Raising a lower bound with many small moment matrices: 6 electrons in 5 orbitals of the molecule N#CCCl

The molecule C₂H₂ClN (SMILES N#CCCl, with its heavy atoms numbered from the left). Bond lengths in Å: N–C2 1.14; C2–C3 1.44. We keep 6 electrons in 5 atom-centred combinations of RHF/6-31G orbitals, and freeze the other 32. They are 1 = sp(C2→C3), 2 = sp(C3→C2), 3 = sp(N), 4 = p(N), 5 = p(C2).

Let a_p and b_p remove an up and a down electron from orbital p, and E_pq = a_p†a_q + b_p†b_q. Then H = Σ h_pq E_pq + ½ Σ (pq|rs) (E_pq E_rs − δ_qr E_ps) is defined by these rounded integrals, with h_pq = h_qp and (pq|rs) = (qp|rs) = (rs|pq). Any others are set to zero. That can drop small repulsion integrals. With that and the rounding, this H is only a model of the active space. Energies are in millihartree.
h11 = −2585, h22 = −2003, h33 = −2818, h44 = −2664, h55 = −2410, h12 = −553, h13 = 30, h23 = −17, h45 = −154
(11|11) = 848, (11|22) = 524, (11|33) = 287, (11|44) = 328, (11|55) = 641, (22|22) = 816, (22|33) = 199, (22|44) = 225, (22|55) = 389, (33|33) = 772, (33|44) = 667, (33|55) = 323, (44|44) = 749, (44|55) = 377, (55|55) = 643
(12|12) = 13, (13|13) = 2, (14|14) = 2, (15|15) = 88, (25|25) = 2, (34|34) = 96, (35|35) = 4, (45|45) = 6
(11|12) = 19, (11|13) = 23, (11|23) = −6, (11|45) = −20, (22|12) = 5, (22|13) = 12, (22|23) = −6, (22|45) = −13, (33|13) = −3, (33|23) = 2, (33|45) = −20, (44|13) = −2, (44|45) = −14, (55|12) = 4, (55|13) = 11, (55|23) = −6, (55|45) = −8
(14|15) = −10, (14|34) = −7, (15|24) = 2, (15|25) = 4, (15|34) = 7, (15|35) = −7, (25|34) = 2, (34|35) = −10

E₀ is the lowest energy of this finite-basis H for 6 electrons with total spin 0. ⟨H⟩ is linear in the moments γ_pq = ⟨E_pq⟩ and Γ(pq|rs) = ⟨E_pq E_rs⟩ − δ_qr γ_ps, the spin-free one- and two-electron reduced density matrices (RDMs). As H is real, we can take the state to be real, with γ_pq = γ_qp and Γ(pq|rs) = Γ(rs|pq) = Γ(qp|sr). Minimizing ⟨H⟩ over all values of the moments that meet a chosen set of necessary conditions is a semidefinite program, and gives a lower bound (the variational 2-RDM method, or bootstrap).

Our operators are the excitations E_pq, the triplet excitations M_pq = √6 b_p†a_q, the singlet pairs S_pq = b_q a_p + b_p a_q, the triplet pairs T_pq = √6 a_q a_p, the hole pairs S† and T†, and c_p = √2 a_p and c†. The square roots only clear fractions. Averaging a state over all directions of its spin leaves γ and Γ unchanged, so we always do so, for trial states too. Then γ and Γ determine the averages of our operators' products. Normal ordering gives
⟨M_pq†M_rs⟩ = 3δ_pr γ_qs − Γ(qp|rs) − 2Γ(qs|rp)
⟨T_pq†T_rs⟩ = Γ(pr|qs) − Γ(ps|qr)
For holes, add 2δ_pq w_rs + 2δ_rs w_pq − δ_ps w_rq − δ_rq w_ps to each Γ(pq|rs), where w = δ − γ.

The N-representability conditions that we impose are:
- Sum rules, two for the number of electrons and one for the total spin: Σ γ_pp = 6, Σ_r Γ(pq|rr) = 5γ_pq and Σ_r Γ(pr|rq) = −γ_pq.
- Box bounds: 0 ≤ γ_pp ≤ 2, 0 ≤ Γ(pp|qq) ≤ 4, and any other γ is within ±1 and Γ within ±2.
- ⟨A†A⟩ ≥ 0 for each single operator A above.
- The square O†O has ⟨O†O⟩ ≥ 0 for every real combination O of the operators in a chosen basis, so that their moment matrix ⟨A†B⟩ is positive semidefinite. It has a block for each type of operator, and the constant 1 counts as type E. Complete blocks give the P (S, T), Q (S†, T†) and G (E, M) conditions.

This H is small enough to diagonalize, so we do that first. To make a trial state, we take the main kets of the exact lowest state, and optimize and round their amplitudes. This trial state, which we don't normalize, gives an upper bound. In its kets, pq creates the singlet pair a_p†b_q† + a_q†b_p†, and pp creates a_p†b_p†.
ψ = 200|12 33 45⟩ + 178|11 33 45⟩ + 159|22 33 45⟩ + 149|12 33 44⟩ + 146|11 33 44⟩ + 127|12 33 55⟩ + 115|22 33 44⟩ + 110|11 33 55⟩ + 110|22 33 55⟩ + 19|11 23 44⟩ + 19|11 23 45⟩ − 16|13 22 45⟩ − 15|13 22 44⟩ − 13|12 44 55⟩ + 12|15 24 33⟩ − 12|22 44 55⟩ − 11|11 44 55⟩ + 10|11 23 55⟩ − 9|13 22 55⟩ − 8|33 44 55⟩ − 3|23 44 55⟩
Its energy is U ≈ −10487.881, and its correlation energy, counted from the determinant of its most occupied natural orbitals, is 43. The orbitals hold 1.06, 0.95, 1.99, 1.06 and 0.94 electrons. By the gap we mean U minus the lower bound, and by a gain or loss a rise or fall of the lower bound. We also solve with complete blocks beforehand, and use that bound and E₀ to judge our progress and decide when to stop.

We start with these operators in the basis:
Complete blocks: E, S†
The bound is then −10494.91.

Small matrices are cheaper than large ones, so instead of enlarging that basis we now choose small sets of operators of one type, and require each set's own moment matrix to be positive semidefinite. Sets may overlap. A step can start a new set, extend one, or merge two, and its cost is the number of new entries below the diagonal. At each step we look for moves that would rule out the current minimizer, and shortlist them by cheap estimates that use ψ. We try each candidate by solving again, and keep the one that gains most for its cost. Those that we show or work through are picked afterwards: the best of each sort of move, and a random sample of the others. Choices are made before rounding, and ties or very near ties are broken arbitrarily. Gains, losses and computed bounds follow from the rounded gaps, so a very small gain or loss shows as zero. Moments, matrix entries, weights and other diagnostics are each rounded from unrounded values, so they can disagree in the last digits, or show as zero when small. Numbers are computed in floating point unless they are called proved. Proved bounds are rounded outwards, and the windows between them come from the printed numbers, as do percentages. By the minimizer we mean the optimal moments, taken near their analytic centre if they aren't unique.

The dual solution is a certificate: it writes ⟨H⟩ as the bound plus nonnegative terms, such as weighted squares. A term's slack is its value in ψ, so the slacks add up to the gap and show where the bound, or ψ, falls short. In a tight certificate, an operator's square can therefore have a large weight only if the operator nearly annihilates ψ. A certificate's split into squares isn't unique, so squares that we quote in different places can come from different splits.

Step 1. The gap is 7.03. We try 18 candidates, and show 5.
Terms with most slack, taking at most one from each block: the square of S15† + 0.99 S25† − 0.86 S14† − 0.76 S24† + … with weight 48 has 1.7; the square of E15 + 0.61 E24 − 0.58 E52 + 0.57 E25 + … with weight 56 has 1.1.
candidate | a violated O | ⟨O†O⟩ | in ψ | cost | gain
start {M21, M44, M54} | M54 + 0.8 M44 − 0.1 M21 | −0.020 | 0.014 | 3 | 0.46
start {M45, M55} | M45 + 0.7 M55 | −0.015 | 0.010 | 1 | 0.34
start {T14†, T34†} | T34† − 0.1 T14† | −0.0044 | 0.00022 | 1 | 0.54
start {T24†, T34†} | T34† + 0.1 T24† | −0.0038 | 0.00054 | 1 | 0.48
start {T24†, T35†} | T35† − 0.1 T24† | −0.0016 | 0.0016 | 1 | 0.04
We start {T14†, T34†}.

Step 2. The gap is 6.49. We try 18 candidates, and show 5.
Slack in each block or other part of the certificate, leaving out any that rounds to zero: single operators 0.6, E 3.0, S† 2.8, T† 0.1.
The minimizer has Γ(13|45) = −0.115 (−0.101 in ψ; coefficient 0 in ⟨H⟩). For A = T35† and B = T14†,
⟨A†A⟩ = 6 − 3γ33 − 3γ55 + Γ(33|55) − Γ(35|53) = 0.0161
⟨A†B⟩ = Γ(13|45) − Γ(15|43) = −0.157, ⟨B†B⟩ = 6 − 3γ11 − 3γ44 + Γ(11|44) − Γ(14|41) = 1.30
So O = A + 0.12B has ⟨O†O⟩ = −0.0029, against 0.00083 in ψ.
candidate | a violated O | ⟨O†O⟩ | in ψ | cost | gain
add T35† to {T14†, T34†} | T35† + 0.12 T14† | −0.0029 | 0.00083 | 2 | 0.18
start {M21, M45, M55} | M45 + 0.7 M55 + 0.1 M21 | −0.022 | 0.015 | 3 | 0.67
start {M44, M54} | M54 + 0.8 M44 | −0.011 | 0.0083 | 1 | 0.14
start {M45, M55} | M45 + 0.66 M55 | −0.012 | 0.0050 | 1 | 0.20
start {T12, T13} | T12 − 0.1 T13 | −0.0019 | 0.0032 | 1 | 0.06
We start {M21, M45, M55}.

Step 3. The gap is 5.82. We try 18 candidates, and show 6.
The minimizer has Γ(11|22) = 0.601 (0.583 in ψ) and Γ(12|21) = 0.570 (0.551 in ψ; coefficient 13 in ⟨H⟩, counting every term with this moment). For A = M21, B = M11 and C = M45,
⟨A†A⟩ = 3γ11 − 2Γ(11|22) − Γ(12|21) = 1.394
⟨A†B⟩ = −3Γ(11|12) = −1.565, ⟨B†B⟩ = 3γ11 − 3Γ(11|11) = 1.749
⟨A†C⟩ = −Γ(12|45) − 2Γ(15|42) = −0.10, ⟨B†C⟩ = −Γ(11|45) − 2Γ(14|51) = 0.00, ⟨C†C⟩ = 3γ55 − 2Γ(44|55) − Γ(45|54) = 0.85
So O = A + 0.9B + 0.1C has ⟨O†O⟩ = −0.018, against 0.0086 in ψ.
candidate | a violated O | ⟨O†O⟩ | in ψ | cost | gain
add M11 to {M21, M45, M55} | M21 + 0.9 M45 + 0.8 M11 + 0.5 M55 | −0.054 | 0.026 | 3 | 1.22
start {M11, M21} | M21 + 0.9 M11 | −0.0055 | 0.0086 | 1 | 0.06
start {M11, M21, M45} | M21 + 0.9 M11 + 0.1 M45 | −0.018 | 0.0086 | 3 | 0.77
start {T12, T13, T45} | T12 − 0.4 T45 − 0.1 T13 | −0.0069 | 0.0040 | 3 | 0.18
start {T14†, T35†} | T35† + 0.12 T14† | −0.0031 | 0.00083 | 1 | 0.13
start {T25†, T35†} | T35† + 0.1 T25† | −0.0027 | 0.00053 | 1 | 0.11
We add M11 to {M21, M45, M55}.

Step 4. The gap is 4.60. We try 18 candidates, and show 8.
Slack by part: single operators 0.44, E 2.34, M 0.43, S† 1.30, T† 0.09.
Terms with most slack: the square of E15 + 0.61 E51 − 0.59 E52 + 0.51 E25 + … with weight 63 has 0.9; the square of S15† + 0.73 S25† + 0.32 S35† + 0.27 S14† + … with weight 80 has 0.5.
The off-diagonal moments that lower the minimizer's energy most, relative to ψ, are Γ(15|15) = −0.026 (−0.006 in ψ; coefficient 88 in ⟨H⟩), Γ(15|51) = −0.530 (−0.523 in ψ; coefficient 88 in ⟨H⟩), Γ(11|13) = −0.069 (−0.057 in ψ; coefficient 46 in ⟨H⟩) and γ13 = −0.102 (−0.095 in ψ; coefficient 60 in ⟨H⟩).
The minimizer has Γ(12|21) = 0.563 (0.551 in ψ; coefficient 13 in ⟨H⟩) and Γ(11|22) = 0.595 (0.583 in ψ). For A = M11, B = M21 and C = M22,
⟨A†A⟩ = 3γ11 − 3Γ(11|11) = 1.7268
⟨A†B⟩ = −3Γ(11|12) = −1.5618, ⟨B†B⟩ = 3γ11 − 2Γ(11|22) − Γ(12|21) = 1.4152
⟨A†C⟩ = −Γ(11|22) − 2Γ(12|21) = −1.7206, ⟨B†C⟩ = 3γ12 − 3Γ(12|22) = 1.5407, ⟨C†C⟩ = 3γ22 − 3Γ(22|22) = 1.743
So O = A + 0.75B + 0.32C has ⟨O†O⟩ = −0.0030, against 0.0086 in ψ.
candidate | a violated O | ⟨O†O⟩ | in ψ | cost | gain
add M12 to {M11, M21, M45, M55} | M11 + 0.7 M21 − 0.43 M12 − 0.04 M55 | −0.0052 | 0.0054 | 4 | 0.27
add M22 to {M11, M21, M45, M55} | M11 + 0.8 M21 + 0.3 M22 − 0.03 M55 | −0.0040 | 0.010 | 4 | 0.27
add M23 to {M11, M21, M45, M55} | M21 + 0.9 M11 − 0.04 M55 + 0.03 M23 | −0.0030 | 0.0075 | 4 | 0.19
add M31 to {M11, M21, M45, M55} | M45 + 0.65 M55 − 0.5 M31 | −0.0092 | 0.0047 | 4 | 0.53
start {M12, M22, M44} | M12 + 0.8 M22 − 0.03 M44 | −0.011 | 0.0046 | 3 | 0.23
start {M12, M22, M54} | M12 + 0.8 M22 + 0.1 M54 | −0.011 | 0.0084 | 3 | 0.40
start {T12, T23} | T12 − 0.1 T23 | −0.0020 | 0.0029 | 1 | 0.10
start {T14†, T35†} | T35† + 0.12 T14† | −0.0020 | 0.00083 | 1 | 0.06
We start {M12, M22, M54}.

Step 5. The gap is 4.20. We try 18 candidates, and show 8.
The minimizer has Γ(13|45) = −0.116 (−0.101 in ψ; coefficient 0 in ⟨H⟩) and Γ(15|43) = 0.042 (0.049 in ψ; coefficient 14 in ⟨H⟩). For A = M45, B = M55 and C = M31,
⟨A†A⟩ = 3γ55 − 2Γ(44|55) − Γ(45|54) = 0.848
⟨A†B⟩ = −3Γ(45|55) = −1.2943, ⟨B†B⟩ = 3γ55 − 3Γ(55|55) = 1.981
⟨A†C⟩ = −Γ(13|45) − 2Γ(15|43) = 0.031, ⟨B†C⟩ = −Γ(13|55) − 2Γ(15|53) = −0.019, ⟨C†C⟩ = 3γ11 − 2Γ(11|33) − Γ(13|31) = 0.030
So O = A + 0.65B − 0.5C has ⟨O†O⟩ = −0.0088, against 0.0047 in ψ.
candidate | a violated O | ⟨O†O⟩ | in ψ | cost | gain
add M22 to {M11, M21, M45, M55} | M45 + 0.66 M55 − 0.35 M11 − 0.3 M22 | −0.0034 | 0.010 | 4 | 0.04
add M31 to {M11, M21, M45, M55} | M45 + 0.65 M55 − 0.5 M31 | −0.0088 | 0.0047 | 4 | 0.32
add M32 to {M12, M22, M54} | M12 + M32 + 0.9 M22 | −0.0081 | 0.0082 | 3 | 0.34
add M55 to {M12, M22, M54} | M12 + 0.9 M54 + 0.8 M22 − 0.7 M55 | −0.018 | 0.0086 | 3 | 0.12
start {T12, T23} | T12 − 0.1 T23 | −0.0018 | 0.0029 | 1 | 0.07
start {T12, T23, T45} | T12 − 0.3 T45 − 0.1 T23 | −0.0039 | 0.0031 | 3 | 0.15
start {T12†, T45†} | T12† − T45† | −0.012 | 0.0025 | 1 | 0.13
start {T25†, T35†} | T35† + 0.1 T25† | −0.0016 | 0.00053 | 1 | 0.06
We start {T12†, T45†}.

Step 6. The gap is 4.07. We try 18 candidates, and show 6.
candidate | a violated O | ⟨O†O⟩ | in ψ | cost | gain
merge {M11, M21, M45, M55} and {M12, M22, M54} | M12 + 0.9 M54 + 0.8 M22 − 0.7 M55 | −0.026 | 0.0086 | 12 | 0.42
add M32 to {M12, M22, M54} | M12 + M32 + 0.9 M22 | −0.0080 | 0.0082 | 3 | 0.32
start {M12, M44, M54} | M54 + 0.77 M44 + 0.05 M12 | −0.0077 | 0.0054 | 3 | 0.05
start {M44, M54} | M54 + 0.77 M44 | −0.0047 | 0.0068 | 1 | 0.02
start {T13†, T23†, T45†} | T45† + 0.5 T13† − 0.2 T23† | −0.0031 | 0.0039 | 3 | 0.10
start {T15†, T35†} | T35† − 0.1 T15† | −0.0018 | 0.00052 | 1 | 0.08
We add M32 to {M12, M22, M54}.

Step 7. The gap is 3.75. We try 18 candidates, and show 9.
For A = M54, B = M44 and C = M12,
⟨A†A⟩ = 3γ44 − 2Γ(44|55) − Γ(45|54) = 1.1761
⟨A†B⟩ = −3Γ(44|45) = −1.5313, ⟨B†B⟩ = 3γ44 − 3Γ(44|44) = 1.984
⟨A†C⟩ = −Γ(12|45) − 2Γ(15|42) = −0.058, ⟨B†C⟩ = −Γ(12|44) − 2Γ(14|42) = 0.00, ⟨C†C⟩ = 3γ22 − 2Γ(11|22) − Γ(12|21) = 1.12
So O = A + 0.8B + 0.05C has ⟨O†O⟩ = −0.0072, against 0.0069 in ψ.
candidate | a violated O | ⟨O†O⟩ | in ψ | cost | gain
merge {M11, M21, M45, M55} and {M12, M22, M32, M54} | M12 + M54 + 0.7 M22 − 0.7 M55 − 0.3 M32 | −0.026 | 0.018 | 16 | 0.46
add M54 to {M11, M21, M45, M55} | M21 + 0.9 M11 − 0.8 M54 + 0.6 M55 | −0.012 | 0.012 | 4 | 0.17
add M44 to {M12, M22, M32, M54} | M54 + 0.8 M12 + 0.7 M44 + 0.6 M22 | −0.032 | 0.0081 | 4 | 0.30
start {M12, M44, M54} | M54 + 0.8 M44 + 0.05 M12 | −0.0072 | 0.0069 | 3 | 0.07
start {T12, T23} | T12 − 0.1 T23 | −0.0022 | 0.0029 | 1 | 0.07
start {T14†, T35†} | T35† + 0.1 T14† | −0.0017 | 0.0010 | 1 | 0.05
start {T15†, T35†} | T35† − 0.1 T15† | −0.0022 | 0.00052 | 1 | 0.08
start {T24†, T34†} | T34† + 0.1 T24† | −0.00032 | 0.00054 | 1 | 0.02
start {T25†, T35†} | T35† + 0.1 T25† | −0.0021 | 0.00053 | 1 | 0.06
We add M44 to {M12, M22, M32, M54}.

Step 8. The gap is 3.45. We try 18 candidates, and show 8.
candidate | a violated O | ⟨O†O⟩ | in ψ | cost | gain
merge {M11, M21, M45, M55} and {M12, M22, M32, M44, M54} | M44 − 0.9 M32 − 0.8 M45 + 0.63 M54 + 0.2 M12 + 0.02 M22 | −0.010 | 0.0086 | 20 | 0.26
add M31 to {M11, M21, M45, M55} | M45 + 0.64 M55 − 0.6 M31 | −0.012 | 0.0063 | 4 | 0.18
add T24† to {T14†, T34†} | T34† + 0.1 T24† | −0.00012 | 0.00054 | 2 | 0.02
add T35† to {T14†, T34†} | T35† + 0.12 T14† | −0.0020 | 0.00083 | 2 | 0.06
start {T12, T13} | T12 − 0.1 T13 | −0.0014 | 0.0032 | 1 | 0.03
start {T14†, T35†} | T35† + 0.12 T14† | −0.0020 | 0.00083 | 1 | 0.05
start {T15†, T35†} | T35† − 0.1 T15† | −0.0017 | 0.00052 | 1 | 0.06
start {T25†, T35†} | T35† + 0.1 T25† | −0.0014 | 0.00053 | 1 | 0.04
We start {T15†, T35†}.

Step 9. The gap is 3.39. We try 18 candidates, and show 5.
Terms with most slack: the square of E51 − 0.58 E52 + 0.58 E42 + 0.45 E15 + … with weight 59 has 0.8; the square of M12 + 0.85 M22 + 0.53 M32 − 0.13 M54 + … with weight 76 has 0.41.
The minimizer has Γ(13|45) = −0.116 (−0.101 in ψ; coefficient 0 in ⟨H⟩). For A = T35†, B = T14† and C = T15†,
⟨A†A⟩ = 6 − 3γ33 − 3γ55 + Γ(33|55) − Γ(35|53) = 0.01890
⟨A†B⟩ = Γ(13|45) − Γ(15|43) = −0.1596, ⟨B†B⟩ = 6 − 3γ11 − 3γ44 + Γ(11|44) − Γ(14|41) = 1.33
⟨A†C⟩ = −3γ13 + Γ(13|55) − Γ(15|53) = 0.1682, ⟨B†C⟩ = −3γ45 + Γ(11|45) − Γ(14|51) = −1.32, ⟨C†C⟩ = 6 − 3γ11 − 3γ55 + Γ(11|55) − Γ(15|51) = 1.50
So O = A + 0.07B − 0.05C has ⟨O†O⟩ = −0.00076, against 0.00017 in ψ.
candidate | a violated O | ⟨O†O⟩ | in ψ | cost | gain
merge {T14†, T34†} and {T15†, T35†} | T35† + 0.07 T14† − 0.05 T15† | −0.00076 | 0.00017 | 4 | 0.06
add M31 to {M11, M21, M45, M55} | M45 + 0.64 M55 − 0.6 M31 | −0.013 | 0.0063 | 4 | 0.21
add M45 to {M12, M22, M32, M44, M54} | M32 + M45 − 0.64 M44 + 0.1 M22 | −0.0082 | 0.010 | 5 | 0.14
add T35† to {T14†, T34†} | T35† − 0.8 T34† + 0.2 T14† | −0.0014 | 0.00067 | 2 | 0.01
start {M31, M45, M55} | M45 + 0.64 M55 − 0.6 M31 | −0.013 | 0.0063 | 3 | 0.17
We start {M31, M45, M55}.

Step 10. The gap is 3.22. We try 20 candidates, and show 7.
Slack by part: E 1.81, M 0.63, S† 0.56, T† 0.22.
Off the diagonal, the energy is lowered most by Γ(15|15) = −0.024 (−0.006 in ψ; coefficient 88 in ⟨H⟩), Γ(34|34) = −0.033 (−0.029 in ψ; coefficient 96 in ⟨H⟩), γ13 = −0.100 (−0.095 in ψ; coefficient 60 in ⟨H⟩) and Γ(11|13) = −0.063 (−0.057 in ψ; coefficient 46 in ⟨H⟩).
candidate | a violated O | ⟨O†O⟩ | in ψ | cost | gain
merge {T14†, T34†} and {T15†, T35†} | T35† + 0.06 T14† − 0.06 T15† | −0.00061 | 0.00014 | 4 | 0.09
add M31 to {M12, M22, M32, M44, M54} | M12 + 0.84 M22 + 0.63 M54 + 0.5 M31 + 0.45 M44 | −0.0021 | 0.0015 | 5 | 0.06
add M12 to {M31, M45, M55} | M45 − 0.8 M31 + 0.64 M55 + 0.07 M12 | −0.0022 | 0.0057 | 3 | 0.03
add M22 to {M31, M45, M55} | M45 − 0.9 M31 + 0.64 M55 − 0.07 M22 | −0.0030 | 0.0066 | 3 | 0.03
add T25† to {T14†, T34†} | T34† − 0.16 T14† + 0.06 T25† | −0.00040 | 0.00022 | 2 | 0.04
add T14† to {T15†, T35†} | T35† + 0.06 T14† − 0.06 T15† | −0.00061 | 0.00014 | 2 | 0.03
start {M34, M35, M43} | M35 − 0.6 M34 + 0.08 M43 | −0.0017 | 0.0025 | 3 | 0.01
We merge {T14†, T34†} and {T15†, T35†}.

Step 11. The gap is 3.13. We try 18 candidates, and show 5.
candidate | a violated O | ⟨O†O⟩ | in ψ | cost | gain
merge {M11, M21, M45, M55} and {M31, M45, M55} | M45 − 0.9 M31 + 0.64 M55 − 0.07 M21 | −0.0025 | 0.0068 | 2 | 0.04
add M12 to {M11, M21, M45, M55} | M11 + 0.91 M21 − 0.21 M12 + 0.06 M45 | −0.00083 | 0.0045 | 4 | 0.02
add M31 to {M12, M22, M32, M44, M54} | M12 + 0.85 M22 + 0.7 M54 + 0.6 M31 + 0.5 M44 | −0.0030 | 0.0019 | 5 | 0.06
add M12 to {M31, M45, M55} | M45 − 0.8 M31 + 0.65 M55 + 0.07 M12 | −0.0020 | 0.0054 | 3 | 0.03
start {T13†, T23†, T45†} | T45† + 0.2 T13† − 0.2 T23† | −0.00064 | 0.0026 | 3 | 0.02
We merge {M11, M21, M45, M55} and {M31, M45, M55}.

Steps 12 to 14, showing only what we keep:
step | gap | choice | cost | gain
12 | 3.09 | add M31 to {M12, M22, M32, M44, M54} | 5 | 0.05
13 | 3.04 | start {M34, M35, M43} | 3 | 0.04
14 | 3.00 | add M54 to {M11, M21, M31, M45, M55} | 5 | 0.04

We stop here, because our limited search finds no candidate that gains much for its cost, though a wider one might. We end with 5 sets and 40 entries, for which the bound is −10490.844 and the gap is 2.963:
set | loss if removed
M12, M22, M31, M32, M44, M54 | 0.76
M34, M35, M43 | 0.06
M11, M21, M31, M45, M54, M55 | 0.81
T12†, T45† | 0.14
T14†, T15†, T34†, T35† | 0.54
Merging all the sets of each type would take 93 entries and leave a gap of 2.881.

Completing every block, which gives all of P, Q and G, would leave a gap of 1.916. Adding the T1 and T2 conditions as well, ⟨O†O + OO†⟩ ≥ 0 for every cubic O, would leave 0.216.

The sum-of-squares certificate for the conditions that we chose, rounded to rational numbers and verified in exact arithmetic, proves E₀ ≥ −10490.845. These are some of its main squares:
weight | operator | slack
330 | E22 + 0.33 E11 + 0.3 E12 − 1.1 + … | 0.21
228 | E11 − 0.44 E12 + 0.39 E21 − 1.09 + … | 0.13
146 | S12† + 0.81 S22† + 0.36 S11† + 0.19 S23† + … | 0.24
87 | M12 + 0.84 M22 + 0.35 M32 + 0.19 M54 + … | 0.24
40 | S45† + 0.79 S55† + 0.61 S44† − 0.24 S23† + … | 0.12
32 | M45 + 0.63 M55 + 0.38 M21 − 0.36 M31 + … | 0.06
The sum E11 + E22 counts the electrons in sp(C2→C3) and sp(C3→C2) together, and that number fluctuates much less than its parts: its variance is 0.010 in ψ, against 0.43 for E11 alone.
The operator E11 − 1.1 E12 takes an electron from the antibonding combination of sp(C2→C3) and sp(C3→C2), φ1 − 1.1φ2 (where φ_p is orbital p), which holds only 0.02 electrons. So its square averages to only 0.055 in ψ, against 1.5 for E11 alone.
The operator S12† + 1.1 S11† puts an electron into the bonding combination of sp(C3→C2) and sp(C2→C3), φ2 + 1.1φ1, which already holds 1.99 electrons. So its square averages to only 0.014 in ψ, against 1.1 for S12† alone.

With the trial state, we have proved −10490.845 ≤ E₀ ≤ −10487.881, a window of 2.964, or 6.9% of ψ's correlation energy. Our earlier diagonalization gave E₀ ≈ −10488.094, so the lower bound is off by 2.751 and the upper by 0.213.